Weighted clusters for a compass–Γ-type model on the octahedral lattice, K = (1, 1), Γ = 1

Spins 1/2 with Pauli matrices σ = (X, Y, Z) sit on the infinite octahedral lattice (corner-sharing octahedra, as the anions of a cubic perovskite). Its 3D cell has three sites (A1 to A3), and A3(−1,0,0) is A3 shifted by (−1,0,0) cells. Each cell's twelve bonds form two symmetry classes:
class 1, K₁ = 1: x-bonds A1–A2, A1–A3(−1,0,0), A2–A3(0,1,−1); y-bonds A1–A2(−1,0,1), A1–A3(0,1,0), A2–A3 (making a connected net)
class 2, K₂ = 1: x-bonds A1–A2(0,0,1), A1–A3, A2–A3(0,0,−1); y-bonds A1–A2(−1,0,0), A1–A3(−1,1,0), A2–A3(0,1,0) (making sheets)
H = Σ K σᵞᵢσᵞⱼ + Γ Σ (σᵅᵢσᵝⱼ + σᵝᵢσᵅⱼ) counts each bond once, with Γ = 1. Here γ is the bond's own axis, and α and β are the other two. Bound the ground-state energy per site, e.

Bounds are rounded outwards (lower ones down, upper ones up). Unless stated otherwise, gaps and percentages come from the printed numbers.

Let k₁, k₂ be the means of ⟨σᵞσᵞ⟩ over each class and g₁, g₂ those of ⟨σᵅσᵝ + σᵝσᵅ⟩ over each class. Then e = 2k₁ + 2k₂ + 2g₁ + 2g₂. A symmetry that permutes the bonds' axes permutes X, Y and Z with them, by a rotation that includes time reversal if the permutation is odd. One bond is diagonal in Bell states, with levels −1, −1, −1, 3. Term by term, e ≥ −4 × 1 = −4.0000.

Any state bounds e from above. These repeat a unit along the given cell vectors, perhaps with commuting or disjoint gates on top, so that interval arithmetic can evaluate them on the infinite lattice.
optimized unit | repeated by | e ≤
18 unentangled spins | (1,1,−1) (1,0,1) (1,−2,−1) | −2.2885
18 spins with 72 commuting gates exp(−iθSᶻSᶻ), one a bond, in local axes | (1,1,−1) (1,0,1) (1,−2,−1) | −2.3813
one 15-site and one 3-site cluster | (1,1,−1) (1,0,1) (1,−2,−1) | −2.3441
one 15-site and one 3-site cluster joined by four 4-site gates | (1,1,−1) (1,0,1) (1,−2,−1) | −2.3703

For Anderson's cluster bound, spread one cell's total couplings, 6 for k₁, 6 for k₂, 6 for g₁ and 6 for g₂, over the matching terms in a cluster, to make an operator W. Averaged over its symmetry copies, ⟨W⟩ = 3e in the ground state, so e ≥ λ/3 for its lowest eigenvalue λ. The weights can be tuned, and other terms added with weights that cancel over equivalent places, since neither changes that average. These are five of 38 clusters tried with tuned weights, each the best trade-off of bound and simplicity in its size range, except IV, picked as a weaker contrast:
I, a triangle with two of its 15 neighbours: A1, A2, A3, A1(1,0,0), A2(0,0,1)
II, a triangle with four of its 15 neighbours: A1, A2, A3, A1(1,0,0), A2(0,0,1), A3(0,1,0), A2(−1,0,0)
III, a triangle with five of its 15 neighbours: A1, A2, A3, A1(1,0,0), A2(0,0,1), A3(0,1,0), A1(0,−1,0), A2(0,−1,0)
IV, a square with four of its 18 neighbours: A1, A2, A1(1,0,0), A2(0,0,1), A3, A3(0,1,0), A1(0,0,1), A1(1,0,−1)
V, a triangle with seven of its 15 neighbours: A1, A2, A3, A1(1,0,0), A2(0,0,1), A3(0,1,0), A1(0,−1,0), A2(0,−1,0), A1(1,−1,0), A2(0,−1,1)

The table has certified lower bounds on e, with the number of free weights in brackets. The gap is from a row's best bound to the best trial state's energy, relative to that energy's magnitude, 2.3813.
cluster | sites | bonds by class | equal weights | tuned weights | added pair terms | gap | seconds
I | 5 | 4+4 | −3.3169 | −3.2121 (12) | −3.0466 (72) | 28% | 0.5
II | 7 | 6+7 | −3.0494 | −2.9984 (22) | −2.8194 (137) | 18% | 9
III | 8 | 8+7 | −3.1637 | −2.9173 (26) | −2.6926 (172) | 13% | 17
IV | 8 | 8+6 | −3.2752 | −3.0458 (10) | −2.7795 (68) | 17% | 7
V | 10 | 10+10 | −3.0381 | −2.8435 (36) | not run | 19% | 8
On III, tuned weights close 31% of the gap from −3.1637 and added pair terms 29%.

Number the sites of IV from 1 to 8. Each row's terms share its weight evenly.
for | terms | equal weight | mean in a ground state of that W | tuned weight
k₁ | 1–2, 3–4 | 1.5 | −0.003 | 2
k₁ | 1–6, 3–5 | 1.5 | 0.002 | 2
k₁ | 2–5, 4–6 | 1.5 | −0.0002 | 2
k₁ | 2–8, 4–7 | 1.5 | 0.0002 | 0
k₂ | 1–4, 2–3 | 2 | −0.003 | 2
k₂ | 1–5, 3–6 | 2 | −0.003 | 2.1
k₂ | 2–6, 4–5 | 2 | −0.003 | 1.9
g₁ | 1–2, 3–4 | 1.5 | −0.529 | 2
g₁ | 1–6, 3–5 | 1.5 | −0.531 | 2
g₁ | 2–5, 4–6 | 1.5 | −0.531 | 2
g₁ | 2–8, 4–7 | 1.5 | −0.998 | 0
g₂ | 1–4, 2–3 | 2 | −0.987 | 2
g₂ | 1–5, 3–6 | 2 | −0.988 | 2.1
g₂ | 2–6, 4–5 | 2 | −0.987 | 1.9
Equal weights let g₁ be −0.998 on 2–8 but −0.529 on the equivalent 1–2. Tuning gives these two terms the weights 0 and 1.0, and both means become −0.540 in a mixture of the tuned W's lowest states. With these rounded weights, interval Cholesky factorization proves W ≥ −9.1372, so e ≥ −3.0458.

That optimum still tells apart operators that the lattice makes equivalent. Added terms equalize the sets (a), (b) and (c) in turn, each the best of up to four tried, using nine of the 58 further free weights.
set | added terms | mean just before its turn | weight
(a) | Z₁X₂, Z₃Y₄ | −0.536 | −0.53
(a) | X₃Z₅, Y₁Z₆ | −0.536 | −0.47
(a) | Z₄X₆, Z₂Y₅ | −0.536 | −0.03
(a) | X₄Z₇, Y₂Z₈ | −0.0001 | 1.03
(b) | Y₁X₂, X₃Y₄ | 0.403 | 0.51
(b) | X₃Y₅, Y₁X₆ | 0.426 | 0.2
(b) | X₂Y₅, Y₄X₆ | 0.364 | 0.08
(b) | X₄Y₇, Y₂X₈ | −0.005 | −0.79
(c) | Z₁Z₂, Z₃Z₄ | 0.380 | 0.17
(c) | Z₁Z₆, Z₃Z₅ | 0.440 | 0.48
(c) | Z₂Z₅, Z₄Z₆ | 0.345 | −0.53
(c) | Z₄Z₇, Z₂Z₈ | −0.197 | −0.12
The 14 earlier weights are now 1.4, 2.01, 2.22, 0.37, 2.18, 2.06, 1.76, 1.37, 1.84, 2.54, 0.25, 2.28, 1.96, 1.76. With this rounding, W ≥ −8.4844, so e ≥ −2.8282, a gain of 0.2176. With unrounded weights, the three steps bring 61%, 30% and 9% of the gain. The table's −2.7795 comes from a separate certificate, with all 68 free weights tuned to seven decimals.

The best lower bound is the table's entry for III with added pair terms, whose certificate isn't printed. So −2.6926 ≤ e ≤ −2.3813, which is 0.0928 to 0.4041 below the unentangled state's −2.2885. Diagonalizing 12 sites with periods (1,1,1) (1,1,−1) (1,−1,1) gives an uncertified −2.1255, which the upper bound rules out for the infinite lattice.
uncertified mean | optimum of cluster III | best trial state | difference × coefficient in e
k₁ | −0.1519 | −0.1051 | 0.0936
k₂ | −0.1501 | −0.1514 | −0.0026
g₁ | −0.5256 | −0.4996 | 0.0520
g₂ | −0.5187 | −0.4345 | 0.1684
The last column adds up to 0.3114, which differs from cluster III's gap of 0.3113 owing to rounding.

Retuning cluster III, without added terms, at other values of Γ gives these bounds, beside its uncertified means:
Γ | e ≥ | k₁ | k₂ | g₁ | g₂
0.25 | −1.8668 | −0.60 | −0.29 | −0.12 | −0.07
0.5 | −2.0394 | −0.50 | −0.28 | −0.33 | −0.16
0.75 | −2.3668 | −0.35 | −0.17 | −0.34 | −0.55
1.25 | −3.6173 | 0.10 | −0.03 | −0.64 | −0.86
1.5 | −4.3896 | 0.18 | −0.003 | −0.72 | −0.86
2 | −6.0121 | 0.26 | 0.04 | −0.80 | −0.86
Used as a trial state at another Γ, the original ground state has energy e + (2g₁ + 2g₂)(Γ − 1), which can't be below that row's bound. Since e ≤ −2.3813, Γ = 2 gives 2g₁ + 2g₂ ≥ (−6.0121 + 2.3813)/1 ≥ −3.631 and Γ = 0.25 gives 2g₁ + 2g₂ ≤ (−1.8668 + 2.3813)/(−0.75) ≤ −0.686.